Ground-state bootstrap of a triangle of quartic oscillators

On the whole of ℝ³, with ħ = 1, H = ½(p_x² + p_y² + p_z²) + V and
  V = (x² + y² + z²) + 0.5(x⁴ + y⁴ + z⁴) + 0.5(x²y² + x²z² + y²z²).
Bound the ground energy E₀ on both sides.

Bounds, including derived ones, are rounded outwards (lower ones down, upper ones up). Widths and growth factors come from the printed numbers, and keep two significant digits.

Expanded, V = 0.5x⁴ + 0.5x²y² + 0.5x²z² + 0.5y⁴ + 0.5y²z² + 0.5z⁴ + x² + y² + z². The ground state is invariant under z → −z, y → −y, x → −x, (y, z) → (z, y) and (x, y) → (y, x). The partial derivatives of V are
  V_x = 2x³ + xy² + xz² + 2x
  V_y = x²y + 2y³ + yz² + 2y
  V_z = x²z + y²z + 2z³ + 2z
Stationarity, ⟨[H, O]⟩ = 0, gives
  O = xp_x: ⟨p_x²⟩ = 2⟨x⁴⟩ + ⟨x²y²⟩ + ⟨x²z²⟩ + 2⟨x²⟩
So E₀ = ⟨ε⟩, with ε = 1.5x⁴ + 1.5x²y² + 1.5x²z² + 1.5y⁴ + 1.5y²z² + 1.5z⁴ + 2x² + 2y² + 2z².

Every state has ⟨O†O⟩ ≥ 0, and the ground state also has ⟨O†[H, O]⟩ ≥ 0, as O cannot lower its energy. For O = ∂_x + W, with a polynomial W, these are ⟨P⟩ ≥ 0 and ⟨N⟩ ≥ 0, where
  P = xV_x + W² − W_x, N = ½V_xx − 2WV_x + 0.5|∇W|², and likewise in the other variables.

From below:
  O = ∂_x + 1.8x: P₁ = 2x⁴ + x²y² + x²z² + 5.24x² − 1.8
  O = ∂_y + 1.8y: P₂ = x²y² + 2y⁴ + y²z² + 5.24y² − 1.8
  O = ∂_z + 1.8z: P₃ = x²z² + y²z² + 2z⁴ + 5.24z² − 1.8
  ε − 0.5P₁ − 0.5P₂ − 0.5P₃ = 0.5x⁴ + 0.5x²y² + 0.5x²z² + 0.5y⁴ + 0.5y²z² + 0.5z⁴ − 0.62x² − 0.62y² − 0.62z² + 2.7
This equals 2.4 + vᵀGv, where the positive pivots of G's Gaussian elimination show that it is a sum of squares:
  v = (z², y², x², 1), G = [0.5, 0.25, 0.25, −0.31; 0.25, 0.5, 0.25, −0.31; 0.25, 0.25, 0.5, −0.31; −0.31, −0.31, −0.31, 0.3], pivots ≈ 0.50, 0.38, 0.33, 0.012
Hence E₀ ≥ 2.4.

From above:
  O = ∂_x + 2.1x: N₄ = −8.4x⁴ − 4.2x²y² − 4.2x²z² − 5.4x² + 0.5y² + 0.5z² + 3.205
  O = ∂_y + 2.1y: N₅ = −4.2x²y² − 8.4y⁴ − 4.2y²z² + 0.5x² − 5.4y² + 0.5z² + 3.205
  O = ∂_z + 2.1z: N₆ = −4.2x²z² − 4.2y²z² − 8.4z⁴ + 0.5x² + 0.5y² − 5.4z² + 3.205
  −ε − 0.26N₄ − 0.26N₅ − 0.26N₆ = 0.684x⁴ + 0.684x²y² + 0.684x²z² + 0.684y⁴ + 0.684y²z² + 0.684z⁴ − 0.856x² − 0.856y² − 0.856z² − 2.4999
This equals −2.91 + vᵀGv:
  v = (z², y², x², 1), G = [0.684, 0.342, 0.342, −0.428; 0.342, 0.684, 0.342, −0.428; 0.342, 0.342, 0.684, −0.428; −0.428, −0.428, −0.428, 0.4101], pivots ≈ 0.68, 0.51, 0.46, 0.0084
Hence E₀ ≤ 2.91.

Give weight 1 to x, y and z and weight 2 to each momentum. Both conditions, for all O up to a total weight, and stationarity, for products of two such O, form a semidefinite program in the moments. Its least and greatest ⟨H⟩ bound E₀, and its duals are checked exactly. The width between the bounds is relative to the zero-point energy, E₀ − min V ≈ 2.62.

constraints | free moments | lower | upper | width | seconds
⟨V⟩ with position moments only | 3 | 0 | none | — | 0.02
weight 2, without ⟨O†[H, O]⟩ ≥ 0 | 3 | 2.41 | none | — | 0.04
weight 2 (13 operators) | 3 | 2.41 | 2.91 | 0.19 | 0.06
weight 3 (32 operators) | 7 | 2.61592 | 2.630 | 0.0054 | 0.2
weight 4 (71 operators) | 13 | 2.6165657 | 2.616646 | 3.1×10⁻⁵ | 0.4
weight 5 (140 operators) | 22 | 2.61656762 | 2.61656765 | 1.1×10⁻⁸ | 0.9

Trial states give E₀ ≤ 2.6178 (Hartree product) and E₀ ≤ 2.61656763 (24 oscillator states a variable). The bootstrap's upper bound passes the first at weight 4.

With constraints left out at weight 4, each bound's distance from the opposite end of the best interval, [2.61656762, 2.61656763], grows by the factor in brackets:

restriction | lower | upper
momenta appear in no product | 2.6133 (×1700) | 2.91 (×3700)
no product of two momenta | 2.616551 (×8.6) | 2.616646 (×1.0)
no O above weight 2 mixes variables | 2.6089 (×4000) | 2.630 (×170)
⟨O†O⟩ only without momenta | 2.25 (×1.9×10⁵) | 2.631 (×180)
⟨O†O⟩ only to weight 3 | 2.61600 (×290) | 2.6184 (×23)

The same constraints bound other means. The further columns are uncertified.

mean of | certified at weight 4 | a loose optimum at weight 2, without ⟨O†[H, O]⟩ ≥ 0 | Hartree product state
x² | [0.25252, 0.25259] | 0.2826 | 0.25
x²y² | [0.06223, 0.06231] | 0.080 | 0.064
x⁴ | [0.18241, 0.18253] | 0.07986 | 0.18
p_x² | [0.99452, 0.99461] | 0.88 | 1.00

The loose optimum has ⟨x⁴⟩/⟨x²⟩² = 1.00, as if |x| took a single value, while the true ratio is in [2.859, 2.863]. The covariance of x² and y² is in [−0.00158, −0.00145], so they are anticorrelated. O = x − 0.04x³ − 0.02xy² − 0.02xz² has zero mean, ⟨O[H, O]⟩ ≤ 0.4615 and ⟨O²⟩ ≥ 0.2334, so E₁ − E₀ ≤ 1.978 (diagonalization gives 1.976).